Ground-state energy in 7 dimensions of matter with the Riesz repulsion 1/r¹¹

Identical classical particles lie in 7 dimensions at mean density 1, with the pair energy v(r) = 1/r¹¹. Bound e₀, the infimum of the energy per particle e over all periodic configurations, with any cell and any number of particles in it.

Bounds are rounded outwards (lower ones down, upper ones up). Gaps come from the printed bounds.

The potential is a mixture of Gaussians, v = ∫ exp(−τr²) dμ with dμ = τ^(9/2) dτ/Γ(11/2). Each is positive and has a positive transform, so it contributes at least the larger of 0 and [(π/τ)^(7/2) − 1]/2. So split v at τ = π into the narrow part s = Γ(11/2, πr²)/(Γ(11/2) r¹¹) and the wide part w, with ŵ(k) = ∫₀^π (π/τ)^(7/2) exp(−π²k²/τ) dμ. Poisson summation gives
e = b + ½ Σ n s(r) + ½ Σ m ŵ(k),
where n is the mean number of partners at distance r, m ≥ 0 is the Bragg intensity at |k| > 0 (1 for each reciprocal vector of a lattice), and transforms use exp(−2πik·x). Both sums are nonnegative, as in Onsager's argument, so e₀ ≥ b = [ŵ(0) − w(0)]/2 ≈ (5.18129 − 1.8841)/2, which rounds down to 1.64859.

The lowest six of 8 crystals, with both sums taken over all shells and their tails bounded:
crystal | first two r (n) | ½ Σ n s | first two k (m) | ½ Σ m ŵ | e, at most
D₇⁺ | 1.323 (64), 1.414 (84) | 0.9568 | 1.323 (64), 1.414 (84) | 0.2580 | 2.8634
E₇ | 1.346 (126), 1.903 (756) | 0.9946 | 1.287 (56), 1.486 (126) | 0.2692 | 2.9124
E₇* | 1.287 (56), 1.486 (126) | 1.0594 | 1.346 (126), 1.903 (756) | 0.2659 | 2.9739
D₇ | 1.281 (84), 1.811 (574) | 1.4028 | 1.104 (14), 1.461 (128) | 0.3514 | 3.4028
A₇ | 1.219 (56), 1.724 (420) | 1.90868 | 1.085 (16), 1.421 (56) | 0.41353 | 3.9709
D₇* | 1.104 (14), 1.461 (128) | 2.0715 | 1.281 (84), 1.811 (574) | 0.3284 | 4.0485

The sums can't both be small. For any radial Schwartz function g, Σ n g(r) − Σ m ĝ(k) = ĝ(0) − g(0), so g ≤ s and ĝ ≥ −ŵ give Cohn and Kumar's bound e₀ ≥ b + [ĝ(0) − g(0)]/2. One shell, the same in r and k, satisfies this identity for every cubic in x = πr² times e⁻ˣ if 8x² − 66x + 99 = 0 and n = m = eˣ/((4/7)x − 1). The larger root is x = 6.279, so r = 1.4138 and n = 206.1. A cubic can thus gain at most (206.1/2)(0.007166 + 0.002159), which rounds up to 0.961. With x = πr² and y = πk², the transform takes x, x², x³ times e⁻ˣ to 3.5 − y, 15.75 − 9y + y², 86.625 − 74.25y + 16.5y² − y³ times e⁻ʸ. So
g = (1.05 + 0.302x + 0.276x² − 0.0406x³) e⁻ˣ has
ĝ = (2.937025 + 0.22855y − 0.3939y² + 0.0406y³) e⁻ʸ.
Interval arithmetic proves both inequalities for this pair, which gains 0.9435125: e₀ ≥ 2.59.

Optimized polynomials, verified in the same way. Gaps are relative to the upper bound. The shells (uncertified) are the first with a weight over 0.001 in the relaxed optimum, the cheapest n, m ≥ 0 that obey Poisson's formula to that degree. No configuration need have them.
degree | r (n) | k (m) | lower bound | gap | seconds
3 | 1.414 (206) | 1.414 (206) | 2.609 | 8.9% | 0.04
7 | 1.374 (154), 2.037 (1574) | 1.374 (154), 2.037 (1574) | 2.7719 | 3.2% | 0.05
11 | 1.368 (147), 1.988 (1161) | 1.368 (147), 1.988 (1161) | 2.7978 | 2.3% | 0.08
19 | 1.366 (145), 1.972 (1041) | 1.366 (145), 1.972 (1041) | 2.8049 | 2.0% | 0.1
31 | 1.366 (145), 1.971 (1031) | 1.366 (145), 1.971 (1031) | 2.8054 | 2.0% | 0.1
So 2.8054 ≤ e₀ ≤ 2.8634.

On the D₇⁺ crystal, the slack n (s − g)/2 or m (ŵ + ĝ)/2 of the last g is shared as 35.3% at r = 1.323, 25.8% at r = 1.414, 1.5% at r = 1.936, 18.6% at k = 1.323, 15.5% at k = 1.414, 1.3% at k = 1.936 and 2.0% farther out.

With the g of degree 31, Σ n (s − g) is at most twice the gap of 0.0580 in any configuration at least as good as the best crystal here. For r ≤ 1.1, s − g ≥ 0.14, so a particle averages at most 0.83 partners there, where an ideal gas has 9.2.